Is the CCSD density matrix that of any state? Trioxidane (HOOOH) with its H1–O1–O2–O3 dihedral at 180°, (6e, 6o)

The model geometry is C2, with these bond lengths in Å: O1–O2, O2–O3 1.40; O1–H1, O3–H2 0.97. Angles: O3–O2–O1 108°, H1–O1–O2 103°. Dihedral: O3–O2–O1–H1 82°. From there the two halves turn rigidly about O1–O2, until the dihedral H1–O1–O2–O3 is 180°. H is the Coulomb Hamiltonian of 6 electrons in the 6 natural orbitals of a singlet CASSCF/cc-pVDZ solution, with 10 inner orbitals kept full. This finite model is defined by its integrals in double precision, and its lower bounds say nothing about the continuum.

Orbitals (main atomic weights):
1: σ(O3–H2); O3 2p 65%, H2 1s 29%
2: σ(O1–H1); O1 2p 64%, H1 1s 29%
3: σ(O1–O2); O2 2p 49%, O1 2p 48%
4: σ*(O1–O2); O1 2p 42%, O2 2p 41%
5: σ*(O1–H1); H1 1s 57%, O1 2p 22%
6: σ*(O3–H2); H2 1s 57%, O3 2p 21%, non-valence 10%

The determinant Φ with occupations |222000⟩ lies at −225.5490 hartree. E is H's lowest singlet eigenvalue, in millihartree (mEh) from there, and −E will be called the correlation energy. Which positivity conditions do the CCSD moments break, and does that take the CCSD energy below E?

Energy bounds are rounded outwards (lower ones down, upper ones up), and the Hartree–Fock, MP2, CCSD and CCSD(T) energies towards E. The bounds' gaps, and the percentages that follow, come from the printed numbers.

⟨H⟩ is linear in the one- and two-electron density matrices (the moments), so its minimum under conditions that every state obeys is a lower bound, here certified in interval arithmetic. The minimizing moments are called the optimum. With annihilators a, occupations n = a†a and their total N, ⟨B†B⟩ ≥ 0 for any linear combination B of monomials aa (D), a†a† (Q) or a†a (G). For aaa (T1) or a†aa (T2), the three-electron terms cancel in ⟨B†B + BB†⟩ ≥ 0. The moments are spin-invariant, and obey the sum rules ⟨X(N − 6)⟩ = ⟨XS_z⟩ = 0 for X = 1 or a†a.

Full CI (175 singlet functions) gives a state Ψ with the leading weights |222000⟩ 0.950, |220200⟩ 0.026, |022002⟩ 0.0095, |202020⟩ 0.0081, |211110⟩ 0.0036, |022011⟩ 0.00065. Ψ proves E ≤ −93.452 and is numerically exact, so a lower bound's gap to that is its own slack. MP2, CCSD (iterated from the CISD amplitudes) and CCSD(T) are floating-point values for the same H, on the restricted Hartree–Fock solution that Φ relaxes to. Its HOMO–LUMO gap is 1.12 hartree. In mEh from Φ, it lies at −0.094, MP2 at −65.961, CCSD at −93.233 and CCSD(T) at −93.326.

The CCSD moments are symmetrized matrix elements between its left (Λ) and right states. They obey the sum rules and give its energy, but since the two states differ, squares need not be positive. Like the optima, they are uncertified. In this selection, n with no arrow counts both spins.
rounded mean of | Ψ | CCSD | DQG+T1+T2 | DQG
n₁ | 1.979 | 1.979 | 1.979 | 1.979
n₂ | 1.977 | 1.978 | 1.977 | 1.976
n₃ | 1.942 | 1.943 | 1.942 | 1.940
n₄ | 0.058 | 0.057 | 0.058 | 0.060
n₅ | 0.022 | 0.022 | 0.023 | 0.024
n₆ | 0.021 | 0.021 | 0.021 | 0.022
a†₄↑a†₄↓a₃↓a₃↑ | −0.161 | −0.161 | −0.161 | −0.165
a†₆↑a†₆↓a₁↓a₁↑ | −0.099 | −0.099 | −0.099 | −0.099
a†₅↑a†₅↓a₂↓a₂↑ | −0.092 | −0.092 | −0.092 | −0.096

An eigenvalue is the least value of a condition's mean square over B with coefficients of norm 1. For the CCSD moments:
condition | eigenvalue | its operator B
D | −0.00005 | 0.73 a₅↓a₅↑ − 0.64 a₄↓a₄↑ + 0.13 a₆↓a₅↑ − 0.13 a₆↑a₅↓ − 0.10 a₃↓a₃↑ + …
Q | −0.00005 | 0.72 a†₃↑a†₃↓ − 0.68 a†₂↑a†₂↓ + 0.11 a†₄↑a†₄↓ + …
G | −0.00007 | 0.54 a†₂↑a₅↑ + 0.54 a†₂↓a₅↓ − 0.39 a†₃↑a₄↑ − 0.39 a†₃↓a₄↓ + 0.21 a†₁↑a₆↑ + …
T1 | above −10⁻⁵ | –
T2 | −0.00008 | 0.52 n₄↓a₃↑ + 0.49 n₄↑a₃↑ − 0.35 n₃↓a₃↑ − 0.23 a†₃↓a₄↓a₄↑ + 0.22 a†₅↑a₄↑a₂↑ + …

CCSD violates D, for example on orbitals 2 [σ(O1–H1)], 3 [σ(O1–O2)], 4 [σ*(O1–O2)] and 5 [σ*(O1–H1)]. Take B₁ = a₃↑a₂↑ and B₂ = a₅↑a₄↑.
rounded mean of | Ψ | CCSD
B₁†B₁ = n₂↑n₃↑ | 0.960597 | 0.960583
B₂†B₂ = n₄↑n₅↑ | 0.000831 | 0.000444
B₁†B₂ = a†₂↑a†₃↑a₅↑a₄↑ | 0.021211 | 0.020823
In the last column the cross term's size exceeds the Cauchy–Schwarz limit √(0.960583×0.000444) = 0.020652. For B = B₁ − 43B₂, ⟨B†B⟩ = 0.960583 + 1849×0.000444 − 86×0.020823 = −0.009239, against 0.672970 in Ψ.

CCSD violates Q, for example on orbitals 2 [σ(O1–H1)], 3 [σ(O1–O2)] and 4 [σ*(O1–O2)]. Take B₁ = a†₄↑a†₄↓, B₂ = a†₃↑a†₃↓ and B₃ = a†₂↑a†₃↓.
rounded mean of | Ψ | CCSD
B₁†B₁ = (1−n₄↑)(1−n₄↓) = 1 − n₄↑ − n₄↓ + n₄↑n₄↓ | 0.968986 | 0.969260
B₂†B₂ = (1−n₃↑)(1−n₃↓) = 1 − n₃↑ − n₃↓ + n₃↑n₃↓ | 0.026955 | 0.026684
B₃†B₃ = (1−n₂↑)(1−n₃↓) = 1 − n₂↑ − n₃↓ + n₂↑n₃↓ | 0.001806 | 0.001436
B₁†B₂ = a₄↓a₄↑a†₃↑a†₃↓ = a†₃↑a†₃↓a₄↓a₄↑ | −0.161280 | −0.160726
B₁†B₃ = a₄↓a₄↑a†₂↑a†₃↓ = a†₂↑a†₃↓a₄↓a₄↑ | 0.002738 | 0.002873
B₂†B₃ = −(1 − n₃↓)a†₂↑a₃↑ | −0.000179 | −0.000216
For B = B₁ + 6B₂ − B₃, the last column gives ⟨B†B⟩ = 0.969260 + 36×0.026684 + 0.001436 − 12×0.160726 − 2×0.002873 + 12×0.000216 = −0.000546, against 0.002484 in Ψ.

The lower bounds L are:
conditions | L | gap over −E | seconds
DQ | −211.097 | 126% | 0.2
DQG | −95.744 | 2.5% | 0.3
DQG+T1 | −93.927 | 0.51% | 0.6
DQG+T1+T2 | −93.510 | 0.062% | 3.3
Each comes with an identity ⟨H⟩ − L = a sum of squares, which holds for any moments that obey the sum rules. Split by condition, the certificates found give, in mEh:
certificate | moments | D | Q | G | T1 | T2 | rounding | ⟨H⟩ − L
DQ | Ψ | 61.984 | 55.660 | – | – | – | 0.001 | 117.645
DQ | CCSD | 62.531 | 55.333 | – | – | – | 0.000 | 117.864
DQG | Ψ | 0.115 | 0.198 | 1.978 | – | – | 0.001 | 2.292
DQG | CCSD | 0.125 | 0.194 | 2.191 | – | – | 0.001 | 2.511
DQG+T1 | Ψ | 0.033 | 0.050 | 0.302 | 0.089 | – | 0.001 | 0.475
DQG+T1 | CCSD | −0.011 | −0.035 | 0.578 | 0.162 | – | 0.000 | 0.694
DQG+T1+T2 | Ψ | 0.000 | 0.000 | 0.040 | 0.001 | 0.016 | 0.001 | 0.058
DQG+T1+T2 | CCSD | 0.001 | 0.000 | 0.109 | 0.002 | 0.165 | 0.000 | 0.277

CCSD is at least 0.219 mEh above E (about 0.23% of −E), although no state has its moments. CCSD(T) is at least 0.126 mEh above E (about 0.13% of −E). MP2 is at least 27.491 mEh above E (about 29% of −E).